Mean-field theory and entanglement in a compass model in a field on a triangle with a tail

Each site has a spin ½ with Pauli matrices X, Y, Z, and a string is a product of these. Is the lowest energy of a product of single-site states also a lower bound on the lowest eigenvalue E₀?
  (a) H = −4Z₁Z₂ − 4Y₁Y₃ − 4X₂X₃ − 3Z₃Z₄ − 2X₁ − 2X₂ − X₃ − X₄
  (b) H = −2Y₁Y₂ − 2Z₁Z₃ − 2X₂X₃ − 2Y₃Y₄ − Y₁ − Y₂ − Y₃ − Y₄

Bounds are rounded outwards (lower ones down, upper ones up). Percentages come from the rounded numbers as printed.

(a) Such a product, with Bloch vectors (xᵢ, yᵢ, zᵢ), has the energy E = −4z₁z₂ − 4y₁y₃ − 4x₂x₃ − 3z₃z₄ − 2x₁ − 2x₂ − x₃ − x₄. Each vector has length at most 1, so with one Lagrange multiplier for each site,
  L = 3(x₁² + y₁² + z₁²) + 6(x₂² + z₂²) + 6(x₃² + y₃² + z₃²) + 2(x₄² + z₄²) ≤ 17,
and completing the squares gives
  2E + L + 62/15 = (1/2)(2x₄ − 1)² + (3/2)(2z₃ − z₄)² + (1/2)z₄² + (1/3)(3x₁ − 2)² + (1/3)(3y₁ − 4y₃)² + (2/3)y₃² + (1/3)(3z₁ − 4z₂)² + (2/3)z₂² + (2/3)(3x₂ − 2x₃ − 1)² + (1/30)(10x₃ − 7)².
So every product of single-site states, and every mixture of them, has E ≥ −(17 + 62/15)/2 = −317/30 ≥ −10.5667.

Now allow entanglement, and start from the state with X₁ = X₂ = X₃ = X₄ = 1. With c = cos θ and s = sin θ, U = exp(iθG/2) has U†PU = cP + i·sPG if P anticommutes with G. Apply U in turn for
  G = Z₁Y₃, c₁ = 15/17, s₁ = −8/17
  G = Z₁Y₂, c₂ = 12/13, s₂ = 5/13
  G = Y₃Z₄, c₃ = 15/17, s₃ = 8/17
Only products of the fixed strings have nonzero means in the starting state, so ⟨Z₁Z₂⟩ = s₂ = 5/13, ⟨Y₁Y₃⟩ = −s₁c₂ = 96/221, ⟨X₂X₃⟩ = c₁c₂c₃ = 2700/3757, ⟨Z₃Z₄⟩ = c₁s₃ = 120/289, ⟨X₁⟩ = c₁c₂ = 180/221, ⟨X₂⟩ = c₂ = 12/13, ⟨X₃⟩ = c₁c₃ = 225/289, ⟨X₄⟩ = c₃ = 15/17. This gives ⟨H⟩ = −4·(5/13) − 4·(96/221) − 4·(2700/3757) − 3·(120/289) − 2·(180/221) − 2·(12/13) − 225/289 − 15/17 ≤ −12.5323. That is 19% deeper than the bound on products. So mean-field theory gives no lower bound, and every ground state is entangled.

On any set of mutually anticommuting strings P, Σ⟨P⟩² ≤ 1, because the operator Σ⟨P⟩P has the mean Σ⟨P⟩² and squares to that same number. These inequalities can be added with weights. The weighted sets
  2 × {Z₁Z₂, X₂}
  2 × {Z₁Z₂, Y₁Y₃, X₁}
  2 × {Z₁Z₂, Y₁Y₃, X₂X₃}
  2 × {Y₁Y₃, X₂X₃, Z₃Z₄}
  1 × {Y₁Y₃, Z₃Z₄, X₃}
  1 × {Z₃Z₄, X₄}
add up to 6⟨Z₁Z₂⟩² + 7⟨Y₁Y₃⟩² + 4⟨X₂X₃⟩² + 4⟨Z₃Z₄⟩² + 2⟨X₁⟩² + 2⟨X₂⟩² + ⟨X₃⟩² + ⟨X₄⟩² ≤ 10. By Cauchy–Schwarz, with each squared coupling divided by its coefficient in that sum,
  ⟨H⟩² ≤ 10·(16/6 + 16/7 + 16/4 + 9/4 + 4/2 + 4/2 + 1 + 1) = 7225/42,
so all states have ⟨H⟩ ≥ −85√42/42 ≥ −13.1158.

Hence −13.1158 ≤ E₀ ≤ −12.5323, a gap of 4.7% of the trial energy's depth below the spectrum's mean (at 0). Numerically (uncertified) E₀ ≈ −12.6189, so the lower bound has 85% of the slack.

(b) Here E = −2y₁y₂ − 2z₁z₃ − 2x₂x₃ − 2y₃y₄ − y₁ − y₂ − y₃ − y₄. With
  L = 3(y₁² + z₁²) + 3(x₂² + y₂²) + 3(x₃² + y₃² + z₃²) + 3y₄² ≤ 12,
we have
  2E + L + 4 = (1/3)(3x₂ − 2x₃)² + (5/3)x₃² + (1/3)(3z₁ − 2z₃)² + (5/3)z₃² + (1/3)(3y₁ − 2y₂ − 1)² + (5/3)(y₂ − 1)² + (1/3)(3y₃ − 2y₄ − 1)² + (5/3)(y₄ − 1)².
So every product of single-site states has E ≥ −(12 + 4)/2 = −8.

Now allow entanglement, and take these blocks side by side (unnormalized, with Z = 1 on ↑):
  −3i|↑↑↑⟩ + 3|↑↑↓⟩ + 4|↑↓↑⟩ + 2i|↑↓↓⟩ + 2|↓↑↑⟩ + 4i|↓↑↓⟩ + 3i|↓↓↑⟩ − 3|↓↓↓⟩ on sites 1, 2 and 3, with ⟨Y₁⟩ = ⟨Y₂⟩ = 18/19, ⟨Y₃⟩ = ⟨Y₁Y₂⟩ = 17/19, ⟨Z₁Z₃⟩ = ⟨X₂X₃⟩ = 6/19
  |↑⟩ + i|↓⟩ on site 4, with ⟨Y₄⟩ = 1
A term's mean is the product of its parts' means in the blocks. This gives ⟨H⟩ = −2·(17/19) − 2·(6/19) − 2·(6/19) − 2·(17/19) − 18/19 − 18/19 − 17/19 − 1 = −164/19 ≤ −8.6315. That is 7.9% deeper than the bound on products, so the ground state is entangled.

The weighted sets
  1 × {X₂X₃, Y₂}
  2 × {Y₁Y₂, Z₁Z₃, X₂X₃}
  1 × {Z₁Z₃, Y₁}
  1 × {Z₁Z₃, X₂X₃, Y₃}
  1 × {Y₄}
  2 × {Z₁Z₃, X₂X₃, Y₃Y₄}
add up to 2⟨Y₁Y₂⟩² + 6⟨Z₁Z₃⟩² + 6⟨X₂X₃⟩² + 2⟨Y₃Y₄⟩² + ⟨Y₁⟩² + ⟨Y₂⟩² + ⟨Y₃⟩² + ⟨Y₄⟩² ≤ 8. By Cauchy–Schwarz,
  ⟨H⟩² ≤ 8·(4/2 + 4/6 + 4/6 + 4/2 + 1 + 1 + 1 + 1) = 224/3,
so all states have ⟨H⟩ ≥ −4√42/3 ≥ −8.6410.

Hence −8.6410 ≤ E₀ ≤ −8.6315, a gap of 0.11% of the trial energy's depth below the spectrum's mean (at 0). Numerically E₀ ≈ −8.63325, so the lower bound has 82% of the slack.